Rabi-coupled bosons on the zigzag chain at filling 1/2

Each site of the infinite zigzag chain (short bonds join i to i + 1, and long bonds i to i + 2) holds any number of bosons a and b, with n = n_a + n_b. A site has 2 short bonds and 2 long bonds.
H = −Σ_short K_ij − ¼ Σ_long K_ij + Σ u_i, with K_ij = a_i†a_j + b_i†b_j + h.c. and u = (5/2)n_a(n_a − 1) + (5/2)n_b(n_b − 1) + 15n_a n_b − (2/3)(a†b + b†a).
Bound e, the lowest energy per site at mean density ⟨n⟩ = 1/2.

Bounds and percentage ranges are rounded outwards (lower ends down, upper ends up), and the tail's coefficients down. Gaps and other percentages come from the printed numbers.

Anderson's bound writes H as a sum of overlapping cluster Hamiltonians h, each at least its lowest level. A chemical potential handles the density: replacing u by v = u + n shifts e by 0.5. Each h conserves N = Σ n, so small N can be diagonalized (levels at or near the minimum are rounded down, to certified floors). For the tail of large N, h is bounded by a sum of one-site floors, since ±K_ij ≤ n_i + n_j, and minimizing over the composition, with a†b + b†a ≤ n, gives u ≥ (5/2)n² − (19/6)n.
A short bond has h = −K₁₂ + 0.4(v₁ + v₂). On |b, b⟩, |a, b⟩, |a, a⟩, |b², 0⟩, |ab, 0⟩, |a², 0⟩ (symmetrized) it is [0.8, −(4/15)√2, 0, −2, 0, 0; −(4/15)√2, 0.8, −(4/15)√2, 0, −2, 0; 0, −(4/15)√2, 0.8, 0, 0, −2; −2, 0, 0, 2.8, −(4/15)√2, 0; 0, −2, 0, −(4/15)√2, 6.8, −(4/15)√2; 0, 0, −2, 0, −(4/15)√2, 2.8]. For N = 0…2 the lowest levels are 0, −0.8667, −0.728. For whole n the floor is n² − (28/15)n ≥ n − 28/15 on each end, so h ≥ N − 56/15, which is at least −0.7334 from N = 3 on.
A long bond has 1/4 times the h of a short bond.
So e ≥ −0.5 − 0.8667 − 0.2167 ≥ −1.584.

For the star of bonds around a site, let h be 0.55u + 0.85n at the centre, plus the mean of 0.36u + 0.65n − K over its 2 short neighbours, plus the mean of 0.09u + 0.13n − 0.25K over its 2 long neighbours. For N = 0…5 the lowest levels are 0, −0.406, −0.4906, −0.489, −0.408, −0.175, and none is below 0.128 from there to N = 9. For whole n the floor is 1.375n² − (257/120)n ≥ 0.6n − 41/30 on the centre, 0.45n² − 0.745n ≥ 0.6n − 0.895 on each of 2 tips and 0.1125n² − 0.2025n ≥ 0.6n − 1.41 on each of 2 tips, so h ≥ 0.6N − 5.9767, which is at least 0.0233 from N = 10 on. The stars add up to H with u replaced by u + 1.63n, so e ≥ −0.815 − 0.4906 ≥ −1.306.

Trial states bound e from above. The best Gutzwiller product of one-site states that was found has probabilities P(0), P(1), … ≈ 0.521, 0.458, 0.021, <0.001, … with |⟨a⟩| = 0.44 and |⟨b⟩| = 0.44. From its unrounded amplitudes, on-site energy −0.176 and hopping −0.971 give e ≤ −1.147. Products of clusters of 2 sites, holding 1/2 of the short bonds, give −1.174. Matrix-product states of bond dimension 2, 4, 8 and 12 give −1.232, −1.244, −1.247 and −1.247.

In the table, a cluster's bonds first have equal weights within a class, each with its share of its ends. Then each u, n and bond gets its own weight. The chemical potential is optimized for every entry. Sectors up to the listed N are certified one by one, on symmetric states, which hold the lowest level by Perron–Frobenius. A star's rim is the bonds among its tips. Gaps from the reweighted bounds to −1.247 are relative to T = 1.04, the size of the hopping energy in the matrix-product state.
clusters | sites | N ≤ | states in the largest sector | e ≥ (equal) | e ≥ (reweighted) | gap | seconds
bonds | 2, 2 | 18 | 670 | −1.584 | −1.584 | 32% | 0.7
pairs of adjacent bonds of one class | 3, 3 | 5 | 136 | −1.362 | −1.362 | 11% | 0.2
triangles | 3 | 5 | 136 | −1.349 | −1.349 | 9.8% | 0.09
two triangles on one bond | 4 | 6 | 868 | −1.347 | −1.340 | 8.9% | 0.3
stars | 5 | 9 | 14516 | −1.309 | −1.305 | 5.6% | 4
stars with their rims | 5 | 8 | 12246 | −1.297 | −1.292 | 4.3% | 2
6 consecutive sites | 6 | 9 | 83980 | −1.302 | −1.289 | 4.0% | 20

Once averaged over the lattice's symmetries, a state has the same ⟨n⟩, ⟨u⟩ and ⟨K⟩ throughout each class, and reweighting exploits that. The optimum of the equally weighted 6 consecutive sites has these uncertified averages:
part | averages | its best share of the class's u or K
α: 2 sites of degree 2 | ⟨n⟩ = 0.50, ⟨u⟩ = −0.247 | 0.08
β: 2 sites of degree 3 | ⟨n⟩ = 0.51, ⟨u⟩ = −0.226 | 0.30
γ: 2 sites of degree 4 | ⟨n⟩ = 0.49, ⟨u⟩ = −0.212 | 0.62
2 short bonds α–β | ⟨K⟩ = 0.93 | 0.14
2 long bonds α–γ | ⟨K⟩ = 0.81 | 0.47
2 short bonds β–γ | ⟨K⟩ = 0.85 | 0.50
2 long bonds β–γ | ⟨K⟩ = 0.76 | 0.53
1 short bond γ–γ | ⟨K⟩ = 0.86 | 0.36
After reweighting, ⟨u⟩ = −0.217 on sites, ⟨K⟩ = 0.87 on short bonds and ⟨K⟩ = 0.80 on long bonds. Leaving the weights of n, of u or of the bonds unoptimized gives −1.296, −1.297 or −1.301. With all weights free, also making equivalent sites agree on every P(n) up to n = 4 adds nothing visible. At the reweighted optimum (−1.289) the 6-site cluster has N = 3, and P(n) ≈ 0.516, 0.468, 0.016, <0.001, … on a site of degree 4, against 0.517, 0.466, 0.017, <0.001, … in the matrix-product state. Thus −1.289 ≤ e ≤ −1.247, and the Gutzwiller bound is too high by 9.6% to 14% of T.

With the hopping scaled by s, using reweighted stars with their rims:
s | e ≥ | Gutzwiller e ≤
1/4 | −0.544 | −0.502
1/2 | −0.778 | −0.695
3/4 | −1.028 | −0.912
5/4 | −1.566 | −1.396
3/2 | −1.847 | −1.655
2 | −2.424 | −2.200
As e is concave in s, the true hopping energy at s = 1 is at least (−2.424 + 1.247)/1 = −1.177 and at most (−1.247 + 0.778)/0.5 = −0.938.